An electron in a spherical cavity with a metal wall: local-energy bounds

In effective atomic units, H = −½∇² − 0.75/(2.25 − r²) acts in the 3D continuum region r < 1.5, with ψ = 0 at r = 1.5. The potential is the attraction to the electron's image in the grounded wall. Bound E, the second level with ℓ = 2, from both sides. Levels are counted within that sector.

Bounds are rounded outwards (lower ones down, upper ones up). Gaps come from the printed numbers.

Put r = 1.5x and write the radial function as r² f(x). On 0 < x < 1,
  Hf = [−(2x − 2x³)f″ − (12 − 12x²)f′ − 3x f]/(9x − 9x³).
The boundary condition is f(1) = 0. Any such f with one simple node and a bounded local energy e = Hf/f is the second eigenfunction of H − e, with eigenvalue 0, so E lies between the extremes of e. The node is put at x = 7/11. For e to stay finite, f needs f′(0) = 0, f″(1) = −(21/4)f′(1) and f″(7/11) = −(66/7)f′(7/11).

The simplest choice is f = 7840 − 86007x² + 171777x³ − 125917x⁴ + 32307x⁵ = (1 − x)(7 − 11x)(1120 + 2880x − 6641x² + 2937x³). Then e = (113556 + 12924x − 94963x²)/(3360 + 12000x − 11283x² − 11112x³ + 8811x⁴), which is least near x = 0.61 and greatest at x = 0, so 16.6 ≤ E ≤ 9463/280.

Degree 7 allows:
  f = (1 − x)(7 − 11x)(49 + 126x − 14x² − 616x³ + 691x⁴ − 220x⁵) = 343 − 1827x² − 2674x³ + 15771x⁴ − 20754x⁵ + 11561x⁶ − 2420x⁷,
  f′ = −3654x − 8022x² + 63084x³ − 103770x⁴ + 69366x⁵ − 16940x⁶,
  f″ = −3654 − 16044x + 189252x² − 415080x³ + 346830x⁴ − 101640x⁵,
  (9x − 9x³)·Hf = 50127x + 128352x² − 1181187x³ + 1955070x⁴ − 437853x⁵ − 1606578x⁶ + 1491369x⁷ − 399300x⁸,
  e = (2387 + 14637x − 13861x² − 13293x³ + 12100x⁴)/(147 + 525x + 336x² − 1890x³ + 225x⁴ + 1413x⁵ − 660x⁶).
Expand both polynomials in x^j(1 − x)^(6 − j):
j | numerator | denominator | ratio
0 | 2387 | 147 | 16.24
1 | 28959 | 1407 | 20.58
2 | 95129 | 5166 | 18.41
3 | 125373 | 7644 | 16.40
4 | 71230 | 4026 | 17.69
5 | 16384 | 1044 | 15.69
6 | 1970 | 96 | 20.52
The denominators are positive, so f has no other zero and e is a weighted mean of the ratios. Rows 5 and 1, rounded outwards, prove 15.69 ≤ E ≤ 20.59.

Degree 9 does better:
  f = (1 − x)(7 − 11x)(49 + 126x − 42x² − 346x³ − 25x⁴ + 620x⁵ − 472x⁶ + 106x⁷) = 343 − 2023x² − 280x³ + 5591x⁴ + 984x⁵ − 14739x⁶ + 16058x⁷ − 7100x⁸ + 1166x⁹,
  f′ = −4046x − 840x² + 22364x³ + 4920x⁴ − 88434x⁵ + 112406x⁶ − 56800x⁷ + 10494x⁸,
  f″ = −4046 − 1680x + 67092x² + 19680x³ − 442170x⁴ + 674436x⁵ − 397600x⁶ + 83952x⁷,
  (9x − 9x³)·Hf = 55615x + 13440x² − 453127x³ − 111000x⁴ + 2331327x⁵ − 2602296x⁶ − 424531x⁷ + 2355738x⁸ − 1455500x⁹ + 290334x¹⁰,
  e = (7945 + 30295x + 10549x² − 91205x³ + 11218x⁴ + 62734x⁵ − 26394x⁶)/(441 + 1575x + 756x² − 3492x³ − 3339x⁴ + 5355x⁵ + 1332x⁶ − 3294x⁷ + 954x⁸).
Expand both polynomials in x^j(1 − x)^(8 − j):
j | numerator | denominator | ratio
0 | 7945 | 441 | 18.02
1 | 93855 | 5103 | 18.39
2 | 445074 | 24129 | 18.45
3 | 1053204 | 58815 | 17.91
4 | 1329903 | 76536 | 17.38
5 | 911781 | 52020 | 17.53
6 | 333956 | 19206 | 17.39
7 | 63180 | 3708 | 17.04
8 | 5142 | 288 | 17.85
Rows 7 and 2, rounded outwards, prove 17.03 ≤ E ≤ 18.45. Subdivision sharpens that to 17.36 ≤ E ≤ 18.26, with e least near x = 0.85.

The next level in the sector is Δ ≈ 15.3 higher. Polynomials that share a numerical solution's node, near x = 0.6393, are fitted to flatten e about its energy. Checked exactly, they give:
degree | lower | upper | gap/Δ | seconds
7 | 16.9 | 18.5 | 0.10 | 0.01
9 | 17.618 | 17.685 | 0.0044 | 0.02
11 | 17.6488 | 17.6509 | 1.4e-4 | 0.03
13 | 17.649803 | 17.649856 | 3.5e-6 | 0.04
16 | 17.64982918 | 17.64982937 | 1.2e-8 | 0.06

At E ≈ 17.65 the eigenfunction's series begins 1 − 5.78x² + 13.0x⁴, and f/343 begins 1 − 5.90x² − 0.816x³ + 16.3x⁴ + 2.87x⁵. The printed f of degree 9 has ⟨r⟩ ≈ 0.8610, against 0.8616 for the eigenfunction (both uncertified). Its bounds are 0.059 Δ apart, while its mean energy is only 3.8e-5 Δ above E (from unrounded values). With the node held at 7/11, the fit of degree 16 gives only 17.30 ≤ E ≤ 17.88, a gap of 0.038 Δ.

Local-energy bounds on the lowest level at four values of ℓ:
ℓ | lower | upper
0 | 1.667 | 1.668
1 | 3.867 | 3.868
2 | 6.680 | 6.681
3 | 10.075 | 10.076
So E lies above the lowest levels of ℓ = 0, 1, 2 and 3.